Rotating before bounding: nine Pauli strings on five qubits

Each site has a spin ½ with Pauli matrices X, Y, Z, and a string is a product of these. Enclose the lowest eigenvalue E₀ of
  (a) H = −X₃ + 3X₄ − 2X₁X₂ + 2Z₁Z₂ − 2X₁X₃ − 2X₁Y₃ + 3X₁Z₅ + Y₁Y₂Y₄ − 3Y₂Z₃X₄
  (b) H = −X₃ + X₄ + 2X₁X₂ + 4Z₁Z₂ + 3X₁X₃ − 4X₁Y₃ + X₁Z₅ − 3Y₁Y₂Y₄ + 4Y₂Z₃X₄

Bounds, including intermediate ones, are rounded outwards (lower ones down, upper ones up). Percentages come from the rounded numbers as printed.

(a) A sum Σ aP of mutually anticommuting strings squares to Σ a², so it is at least −√(Σ a²). Splitting the terms into such groups,
  2Z₁Z₂ − 2X₁X₃ − 2X₁Y₃ − 3Y₂Z₃X₄ ≥ −√(4 + 4 + 4 + 9) = −√21
  Y₁Y₂Y₄ + 3X₁Z₅ ≥ −√(1 + 9) = −√10
  −2X₁X₂ − X₃ + 3X₄ ≥ −6 (term by term)
and E₀ ≥ −6 − √10 − √21 ≥ −13.7449.

A unitary U = exp(iθG/2) keeps the spectrum but changes this bound, so G and θ can be chosen to improve it. A string P that anticommutes with G becomes U†PU = cP + i·sPG, where c = cos θ and s = sin θ. G = X₁Z₂Z₃X₄ with c = 0.96, s = 0.28 sends
  −X₃ → −0.96X₃ − 0.28X₁Z₂Y₃X₄, −2X₁X₂ → −1.92X₁X₂ − 0.56Y₂Z₃X₄, 2Z₁Z₂ → 1.92Z₁Z₂ − 0.56Y₁Z₃X₄, −2X₁X₃ → −1.92X₁X₃ − 0.56Z₂Y₃X₄, −2X₁Y₃ → −1.92X₁Y₃ + 0.56Z₂X₃X₄, Y₁Y₂Y₄ → 0.96Y₁Y₂Y₄ + 0.28Z₁X₂Z₃Z₄, −3Y₂Z₃X₄ → −2.88Y₂Z₃X₄ + 0.84X₁X₂
and gives H′ = −0.96X₃ − 0.28X₁Z₂Y₃X₄ + 3X₄ − 1.08X₁X₂ − 3.44Y₂Z₃X₄ + 1.92Z₁Z₂ − 0.56Y₁Z₃X₄ − 1.92X₁X₃ − 0.56Z₂Y₃X₄ − 1.92X₁Y₃ + 0.56Z₂X₃X₄ + 3X₁Z₅ + 0.96Y₁Y₂Y₄ + 0.28Z₁X₂Z₃Z₄.

Grouping again,
  −1.08X₁X₂ + 0.56Z₂X₃X₄ − 0.56Z₂Y₃X₄ ≥ −1.34
  1.92Z₁Z₂ − 1.92X₁X₃ − 1.92X₁Y₃ − 3.44Y₂Z₃X₄ ≥ −4.785
  −0.96X₃ − 0.28X₁Z₂Y₃X₄ ≥ −1
  3X₄ + 0.28Z₁X₂Z₃Z₄ ≥ −3.014
  −0.56Y₁Z₃X₄ + 0.96Y₁Y₂Y₄ + 3X₁Z₅ ≥ −3.2
so E₀ ≥ −13.339.

For an upper bound, use the original H and take these blocks side by side (unnormalized, with Z = 1 on ↑):
  5|↑↑↑⟩ + 5|↑↑↓⟩ + (6 − 3i)|↑↓↑⟩ + (6 + 4i)|↑↓↓⟩ + 7|↓↑↑⟩ + (7 + i)|↓↑↓⟩ + (4 − 3i)|↓↓↑⟩ + (4 + 3i)|↓↓↓⟩ on sites 1, 2 and 3, with ⟨X₁⟩ = 139/148, ⟨X₃⟩ = 105/148, ⟨X₁X₂⟩ = 32/37, ⟨X₁X₃⟩ = 97/148, ⟨X₁Y₃⟩ = 69/148, ⟨Y₁Y₂⟩ = 12/37, ⟨Z₁Z₂⟩ = −12/37, ⟨Y₂Z₃⟩ = −73/148
  |↑⟩ − |↓⟩ on site 4, with ⟨X₄⟩ = −1, ⟨Y₄⟩ = 0
  |↓⟩ on site 5, with ⟨Z₅⟩ = −1
A term's mean is the product of its parts' means in the blocks. This gives ⟨H⟩ = −105/148 + 3·(−1) − 2·(32/37) + 2·(−12/37) − 2·(97/148) − 2·(69/148) + 3·(139/148)·(−1) − 3·(−73/148)·(−1) = −1869/148 ≤ −12.6283.

Hence −13.339 ≤ E₀ ≤ −12.6283, a gap of 5.6% of the trial energy's depth below the spectrum's mean (at 0). Numerically (uncertified) E₀ ≈ −12.7213, so the lower bound has 87% of the slack.

(b) Grouping the terms,
  4Z₁Z₂ + 3X₁X₃ − 4X₁Y₃ + 4Y₂Z₃X₄ ≥ −√(16 + 9 + 16 + 16) = −√57
  −3Y₁Y₂Y₄ + X₁Z₅ ≥ −√(9 + 1) = −√10
  2X₁X₂ − X₃ + X₄ ≥ −4 (term by term)
and E₀ ≥ −4 − √10 − √57 ≥ −14.7122.

G = Z₁X₂Z₃X₄ with c = 0.6, s = 0.8 sends
  −X₃ → −0.6X₃ − 0.8Z₁X₂Y₃X₄, 2X₁X₂ → 1.2X₁X₂ + 1.6Y₁Z₃X₄, 4Z₁Z₂ → 2.4Z₁Z₂ − 3.2Y₂Z₃X₄, X₁Z₅ → 0.6X₁Z₅ + 0.8Y₁X₂Z₃X₄Z₅, −3Y₁Y₂Y₄ → −1.8Y₁Y₂Y₄ − 2.4X₁Z₂Z₃Z₄, 4Y₂Z₃X₄ → 2.4Y₂Z₃X₄ + 3.2Z₁Z₂
and gives H′ = −0.6X₃ − 0.8Z₁X₂Y₃X₄ + X₄ + 1.2X₁X₂ + 1.6Y₁Z₃X₄ + 5.6Z₁Z₂ − 0.8Y₂Z₃X₄ + 3X₁X₃ − 4X₁Y₃ + 0.6X₁Z₅ + 0.8Y₁X₂Z₃X₄Z₅ − 1.8Y₁Y₂Y₄ − 2.4X₁Z₂Z₃Z₄.

Grouping again,
  1.2X₁X₂ − 0.8Y₂Z₃X₄ + 0.8Y₁X₂Z₃X₄Z₅ ≥ −1.65
  5.6Z₁Z₂ + 3X₁X₃ − 4X₁Y₃ − 2.4X₁Z₂Z₃Z₄ ≥ −7.882
  −0.6X₃ − 0.8Z₁X₂Y₃X₄ ≥ −1
  X₄ ≥ −1
  1.6Y₁Z₃X₄ − 1.8Y₁Y₂Y₄ + 0.6X₁Z₅ ≥ −2.482
so E₀ ≥ −14.014.

For an upper bound, use the original H and take these blocks side by side:
  (2 + i)|↑↑↑⟩ + 3|↑↑↓⟩ + (6 + 3i)|↑↓↑⟩ + 7|↑↓↓⟩ + (−6 − 3i)|↓↑↑⟩ + (−7 − i)|↓↑↓⟩ + (−1 − 3i)|↓↓↑⟩ + (−3 + 2i)|↓↓↓⟩ on sites 1, 2 and 3, with ⟨X₁⟩ = −72/113, ⟨X₃⟩ = 90/113, ⟨X₁X₂⟩ = −108/113, ⟨X₁X₃⟩ = −52/113, ⟨X₁Y₃⟩ = 56/113, ⟨Y₁Y₂⟩ = −80/113, ⟨Z₁Z₂⟩ = −76/113, ⟨Y₂Z₃⟩ = 32/113
  3|↑⟩ + (−2 − 2i)|↓⟩ on site 4, with ⟨X₄⟩ = ⟨Y₄⟩ = −12/17
  |↑⟩ on site 5, with ⟨Z₅⟩ = 1
This gives ⟨H⟩ = −90/113 − 12/17 + 2·(−108/113) + 4·(−76/113) + 3·(−52/113) − 4·(56/113) − 72/113 − 3·(−80/113)·(−12/17) + 4·(32/113)·(−12/17) ≤ −12.4029.

Hence −14.014 ≤ E₀ ≤ −12.4029, a gap of 13% of the trial energy's depth below the spectrum's mean (at 0). Numerically E₀ ≈ −12.9687, so the lower bound has 65% of the slack.